Ising model on the simple cubic lattice, with J₁, J₂, J₄, J₅, J₆ and J₇

The infinite simple cubic lattice consists of the integer points (x, y, z), with metric R² = x² + y² + z². Each site has a spin σ = ±1, and H = Σ J σᵢσⱼ, counting each pair once, with couplings labelled by symmetry class.

class | R² | example | pairs per site
1 | 1 | (0,0,0) to (1,0,0) | 3
2 | 2 | (0,0,0) to (1,1,0) | 6
4 | 4 | (0,0,0) to (2,0,0) | 3
5 | 5 | (0,0,0) to (2,1,0) | 12
6 | 6 | (0,0,0) to (2,1,1) | 12
7 | 8 | (0,0,0) to (2,2,0) | 6

Bound the ground-state energy per site, E₀, for (J₁, J₂, J₄, J₅, J₆, J₇) = (5, 3, 2, 1, 1, −1), (5, 1, 1, 1, 1, 1), (−3, −1, −1, −1, 1, 1) and (3, 1, 1, −2, −1, 1).

With spatial averages C = ⟨σᵢσⱼ⟩, the energy per site is E = 3J₁C₁ + 6J₂C₂ + 3J₄C₄ + 12J₅C₅ + 12J₆C₆ + 6J₇C₇. An inequality that holds in every state of a small cluster can be averaged over all the cluster's symmetry images. That makes it a linear constraint on these moments in any configuration, periodic or not. Below, a, b, c, … are the values on a cluster's sites, in order, and brackets give the classes of their pairs. Each step adds a constraint that the last optimum violates, and minimizes E again. The steps were picked from a wider search, with the final certificate known.

For (5, 3, 2, 1, 1, −1), E = 15C₁ + 18C₂ + 6C₄ + 12C₅ + 12C₆ − 6C₇. Term by term, E ≥ −69 at the moments (C₁, C₂, C₄, C₅, C₆, C₇) = (−1, −1, −1, −1, −1, 1).
On the right triangle a (0,0,0), b (1,0,0), c (0,1,0) [ab, ac in class 1; bc in 2], ⟨(a+b+c)²⟩ = 3 + 4C₁ + 2C₂ ≥ 1, as the sum is odd, so L₁ = 1 + 2C₁ + C₂ ≥ 0. It was −2 at the last optimum; now linear programming gives E ≥ −54 at (0, −1, −1, −1, −1, 1).
On the triangle a (0,0,0), b (2,0,0), c (1,2,0) [ab in 4; ac, bc in 5], (a+b+c)² ≥ 1 gives L₂ = 1 + C₄ + 2C₅ ≥ 0. It was −2; now E ≥ −42 at (0, −1, −1, 0, −1, 1).
On (1,2,0), (0,0,1), (2,1,2) [all pairs in class 6], (a+b+c)² ≥ 1 gives L₃ = 1 + 3C₆ ≥ 0. It was −2; now E ≥ −34 at (0, −1, −1, 0, −1/3, 1).
On (1,0,0), (0,1,0), (0,0,1) [all pairs in class 2], (a+b+c)² ≥ 1 gives L₄ = 1 + 3C₂ ≥ 0. It was −2; now E ≥ −27 at (−1/3, −1/3, −1, 0, −1/3, 1).
On a (0,0,0), b (2,0,0), c (0,1,0), d (0,0,1), e (0,1,1) [ac, ad, ce, de in 1; ae, cd in 2; ab in 4; bc, bd in 5; be in 6], ⟨(a+b+c+d+e)²⟩ = 5 + 8C₁ + 4C₂ + 2C₄ + 4C₅ + 2C₆ ≥ 1, so L₅ = 2 + 4C₁ + 2C₂ + C₄ + 2C₅ + C₆ ≥ 0. It was −4/3; now E ≥ −22 at (0, −1/3, −1, 0, −1/3, 1).
On a (0,0,0), b (2,0,0), c (1,1,0), d (1,0,1), e (0,1,1) [ac, ad, ae, bc, bd, cd, ce, de in 2; ab in 4; be in 6], ⟨(a+b+c+d+e)²⟩ = 5 + 16C₂ + 2C₄ + 2C₆ ≥ 1, so L₆ = 2 + 8C₂ + C₄ + C₆ ≥ 0. It was −2, but (0, −1/3, 1, −1, −1/3, 1) still reaches −22.
On (0,0,0), (1,0,0), (2,2,0) [ab in 1; bc in 5; ac in 7], (b+c−a)² ≥ 1 gives L₇ = 1 − C₁ + C₅ − C₇ ≥ 0. It was −1; now E ≥ −59/3 at (−1/9, −1/9, −7/9, −1/9, −1/3, 1).
On (0,0,0), (2,2,0), (1,0,1) [ac in 2; bc in 6; ab in 7], (b+c−a)² ≥ 1 gives L₈ = 1 − C₂ + C₆ − C₇ ≥ 0. It was −2/9; now E ≥ −19 at (−1/3, −1/3, 1, −1/3, −1/3, 1).
The certificate is E + 19 = L₃ + (9/2)L₅ + (3/2)L₆ + 3L₇ + 3L₈, in which no term is negative. From above, a search of periodic cells suggests σ = −1 only where y + z ≡ 0 mod 2 (2-site cell). Per cell 4 of 6, 8 of 12, 0 of 6, 16 of 24, 16 of 24 and 0 of 12 pairs are antiparallel, which matches the optimum, so E₀ = −19.
Relative to the ordering energy (a uniformly random configuration’s energy minus this one’s), 19, the gap went 263%, 184%, 121%, 79%, 42%, 16%, 16%, 3.5%, 0, and dropping one constraint reopens it to 11% (L₃), 32% (L₅), 16% (L₆), 16% (L₇) or 3.5% (L₈). For general couplings the multipliers are J₁ + 2J₂ − 9J₄ + 4J₅ + 4J₆ on L₃, (J₁ + 4J₅)/2 on L₅, (6J₄ − J₁ − 4J₅)/2 on L₆, 8J₅ − J₁ on L₇, 24J₄ − 3J₁ − 6J₂ − 12J₅ on L₈ and 4J₁ + 6J₂ − 24J₄ + 4J₅ − 6J₇ on (1 − C₇). Varying J₆ alone, the proof holds for J₆ ≥ 3/4.

For (5, 1, 1, 1, 1, 1), E = 15C₁ + 6C₂ + 3C₄ + 12C₅ + 12C₆ + 6C₇. With L₁ to L₈, E ≥ −23 at (−2/3, 1, 1, −1, −1/3, −1).
On (0,0,0), (2,1,0), (0,0,1) [ac in 1; ab in 5; bc in 6], (a+b+c)² ≥ 1 gives L₉ = 1 + C₁ + C₅ + C₆ ≥ 0. It was −1; now E ≥ −132/7 at (−1/21, −5/21, 5/21, −13/21, −1/3, −1).
On a (1,0,0), b (2,0,0), c (0,1,0), d (1,1,0), e (0,2,0) [ab, ad, cd, ce in 1; ac, bd, de in 2; ae, bc in 5; be in 7], ⟨(a+b+c+d+e)²⟩ = 5 + 8C₁ + 6C₂ + 4C₅ + 2C₇ ≥ 1, so L₁₀ = 2 + 4C₁ + 3C₂ + 2C₅ + C₇ ≥ 0. It was −8/7; now E ≥ −18 at (−1/3, 1/3, −1/3, −1/3, −1/3, −1).
On a (0,−1,0), b (0,0,0), c (2,0,0), d (0,1,0), e (2,0,1) [ab, bd, ce in 1; ad, bc in 4; ac, be, cd in 5; ae, de in 6], ⟨(a+b+c+d+e)²⟩ = 5 + 6C₁ + 4C₄ + 6C₅ + 4C₆ ≥ 1, so L₁₁ = 2 + 3C₁ + 2C₄ + 3C₅ + 2C₆ ≥ 0. It was −4/3; now E ≥ −49/3 at (0, 1/9, 1/3, −2/3, −1/3, −1).
On a (0,0,0), b (1,1,0), c (2,2,0), d (2,0,2), e (0,2,2) [ab, bc in 2; bd, be in 6; ac, ad, ae, cd, ce, de in 7], ⟨(a+b+c+d+e)²⟩ = 5 + 4C₂ + 4C₆ + 12C₇ ≥ 1, so L₁₂ = 1 + C₂ + C₆ + 3C₇ ≥ 0. It was −20/9; now E ≥ −13 at (−2/3, 1/3, 1/3, 0, −1/3, −1/3).
The certificate is E + 13 = L₃ + (9/2)L₉ + (3/2)L₁₀ + (3/2)L₁₁ + (3/2)L₁₂. Take σ = −1 only where 2x + 2y + z ≡ 0, 1 mod 4 (4-site cell). Per cell 10 of 12, 8 of 24, 4 of 12, 24 of 48, 32 of 48 and 16 of 24 pairs are antiparallel, which matches the optimum, so E₀ = −13.
Relative to the ordering energy, 13, the gap went 77%, 45%, 38%, 26%, 0, and dropping one constraint reopens it to 4.8% (L₃), 15% (L₉), 4.5% (L₁₀), 10% (L₁₁) or 26% (L₁₂). The simpler choice of σ = −1 only where y + z ≡ 0 mod 2 (2-site cell) has moments (−1/3, −1/3, 1, −1/3, −1/3, 1), so the certificate's nonzero terms are L₁₁ = 4/3 and L₁₂ = 10/3, and it lies (3/2)·(4/3) + (3/2)·(10/3) = 7 above the lower bound.

For (−3, −1, −1, −1, 1, 1), E = −9C₁ − 6C₂ − 3C₄ − 12C₅ + 12C₆ + 6C₇. With L₁ to L₁₂, E ≥ −112/3 at (1, 1, 1, 1, −1/3, −5/9).
On the sites of L₉, (b+c−a)² ≥ 1 gives L₁₃ = 1 − C₁ − C₅ + C₆ ≥ 0. It was −4/3; now E ≥ −76/3 at (−1/3, 1, 1, 1, −1/3, −5/9).
On (1,0,0), (2,1,0), (0,0,1) [ab, ac in 2; bc in 6], (b+c−a)² ≥ 1 gives L₁₄ = 1 − 2C₂ + C₆ ≥ 0. It was −4/3; now E ≥ −24 at (1, 1, 1, 1, 1, −1).
On (2,0,0), (0,2,0), (0,0,2) [all pairs in class 7], (a+b+c)² ≥ 1 gives L₁₅ = 1 + 3C₇ ≥ 0. It was −2; now E ≥ −20 at (1, 1, 1, 1, 1, −1/3).
On (0,0,0), (2,0,0), (0,2,0) [ab, ac in 4; bc in 7], (b+c−a)² ≥ 1 gives L₁₆ = 1 − 2C₄ + C₇ ≥ 0. It was −4/3; now E ≥ −18 at (1, 1, 1/3, 1, 1, −1/3).
On the sites of L₇, (a−b+c)² ≥ 1 gives L₁₇ = 1 − C₁ − C₅ + C₇ ≥ 0. It was −4/3, but (−1/3, 1/3, 1/3, 1, −1/3, −1/3) still reaches −18.
On (0,0,0), (1,2,0), (2,0,1) [ab, ac in 5; bc in 6], (b+c−a)² ≥ 1 gives L₁₈ = 1 − 2C₅ + C₆ ≥ 0. It was −4/3; now E ≥ −16 at (1/3, 1/3, 1/3, 1/3, −1/3, −1/3).
On a (0,0,−1), b (0,0,0), c (1,0,0), d (0,1,0), e (2,1,0), f (1,2,0), g (0,0,1) [ab, bc, bd, bg in 1; ac, ad, cd, ce, cg, df, dg, ef in 2; ag, cf, de in 4; be, bf in 5; ae, af, eg, fg in 6], ⟨(a−b−c−d+e+f+g)²⟩ = 7 − 8C₂ − 2C₄ − 4C₅ + 8C₆ ≥ 1, so L₁₉ = 3 − 4C₂ − C₄ − 2C₅ + 4C₆ ≥ 0. It was −2/3; now E ≥ −15 at (2/3, 1/3, 1/3, 0, −1/3, −1/3).
The certificate is E + 15 = 6L₁₃ + (3/4)L₁₅ + (3/4)L₁₆ + 3L₁₇ + (3/2)L₁₉. Take σ = −1 only where z ≡ 0, 1 mod 4 (4-site cell). Per cell 2 of 12, 8 of 24, 4 of 12, 24 of 48, 32 of 48 and 16 of 24 pairs are antiparallel, which matches the optimum, so E₀ = −15.
Relative to the ordering energy, 15, the gap went 149%, 69%, 60%, 33%, 20%, 20%, 6.7%, 0, and dropping one constraint reopens it to 17% (L₁₃), 6.7% (L₁₆), 20% (L₁₇) or 6.7% (L₁₉). Dropping just L₁₅ costs nothing. For general couplings the multipliers are 3J₂ + 12J₅ + 12J₆ − 3J₁ on L₁₃, 12J₅ − 3J₁ − 3J₂ on L₁₄, (J₁ + 4J₂ + 2J₄ + 12J₅ + 16J₆ + 8J₇)/4 on L₁₅, (12J₅ − 3J₁ − 6J₄)/4 on L₁₆, −3J₂ − 12J₅ − 12J₆ on L₁₇ and (3J₁ − 12J₅)/2 on L₁₉. Varying J₄ alone, the proof holds for −5/2 ≤ J₄ ≤ −1/2. Below −5/2 the structure is beaten by σ = +1 everywhere, with moments (1, 1, 1, 1, 1, 1).

For (3, 1, 1, −2, −1, 1), E = 9C₁ + 6C₂ + 3C₄ − 24C₅ − 12C₆ + 6C₇. With L₁ to L₁₉, E ≥ −367/8 at (−3/8, −1/4, −1, 1, 1, −1/3).
On the sites of L₉, (a−b+c)² ≥ 1 gives L₂₀ = 1 + C₁ − C₅ − C₆ ≥ 0. It was −11/8; now E ≥ −26 at (0, −1/6, −1, 2/3, 1/3, −1/3).
On (2,0,0), (0,2,0), (0,0,1) [ac, bc in 5; ab in 7], (a+b−c)² ≥ 1 gives L₂₁ = 1 − 2C₅ + C₇ ≥ 0. It was −2/3; now E ≥ −51/2 at (1, −1/4, −1, 1, 1, 1).
On the sites of L₂, (a+b−c)² ≥ 1 gives L₂₂ = 1 + C₄ − 2C₅ ≥ 0. It was −2; now E ≥ −22 at (1/3, −1/3, −1/3, 1/3, 1, −1/3).
On (2,1,0), (1,2,0), (0,0,1) [ab in 2; ac, bc in 6], (a+b−c)² ≥ 1 gives L₂₃ = 1 + C₂ − 2C₆ ≥ 0. It was −4/3; now E ≥ −334/17 at (−5/17, −13/51, −1/3, 1/3, 19/51, −1/3).
On a (0,0,0), b (2,0,0), c (0,1,0), d (2,1,0), e (0,0,1), f (2,0,1), g (0,1,1), k (2,1,1) [ac, ae, bd, bf, cg, dk, eg, fk in 1; ag, bk, ce, df in 2; ab, cd, ef, gk in 4; ad, af, bc, be, ck, dg, ek, fg in 5; ak, bg, cf, de in 6], ⟨(a−b+c−d+e−f+g−k)²⟩ = 8 + 16C₁ + 8C₂ − 8C₄ − 16C₅ − 8C₆, so L₂₄ = 1 + 2C₁ + C₂ − C₄ − 2C₅ − C₆ ≥ 0. It was −28/51; now E ≥ −18 at (−1/9, 1/9, −1/3, 1/3, 5/9, −1/3).
On a (2,0,−1), b (0,−1,0), c (0,0,0), d (0,1,0), e (2,0,1), add these lines, whose means follow the arrows:
  bc + cd → 2C₁
  ae + bd → 2C₄
  −(ac + ce) → −2C₅
  −(ab + ad + be + de) → −4C₆
Over 2⁵ states the least sum is −2, so L₂₅ = 1 + C₁ + C₄ − C₅ − 2C₆ ≥ 0. It was −8/9; now E ≥ −435/28 at (1/4, −2/7, −1/14, 13/28, 5/14, −1/14).
On a (0,−1,0), b (1,0,0), c (2,0,0), d (0,1,0), e (0,0,2), add:
  −bc → −C₁
  ab + bd → 2C₂
  ad → C₄
  −(ac + ae + be + cd + de) → −5C₅
  ce → C₇
Over 2⁵ states the least sum is −2, so L₂₆ = 2 − C₁ + 2C₂ + C₄ − 5C₅ + C₇ ≥ 0. It was −9/7; now E ≥ −14 at (−1/3, 0, −1/3, 1/3, 0, −1/3).
The certificate is E + 14 = (1/2)L₁₅ + 3L₂₁ + 3L₂₄ + (9/2)L₂₅ + (3/2)L₂₆. Take σ = −1 only where x + 2y − z ≡ 0, 1 mod 4 (4-site cell). Per cell 8 of 12, 12 of 24, 8 of 12, 16 of 48, 24 of 48 and 16 of 24 pairs are antiparallel, which matches the optimum, so E₀ = −14.
Relative to the ordering energy, 14, the gap went 228%, 86%, 82%, 57%, 40%, 29%, 11%, 0, and dropping one constraint reopens it to 1.3% (L₁₅), 11% (L₂₁), 29% (L₂₄), 29% (L₂₅) or 11% (L₂₆). The simpler choice of σ = +1 everywhere has moments (1, 1, 1, 1, 1, 1), so the certificate's nonzero term is L₁₅ = 4, and it lies (1/2)·4 = 2 above the lower bound.

The searches whose results were kept took 0.2 s, with candidate clusters and inequalities already listed.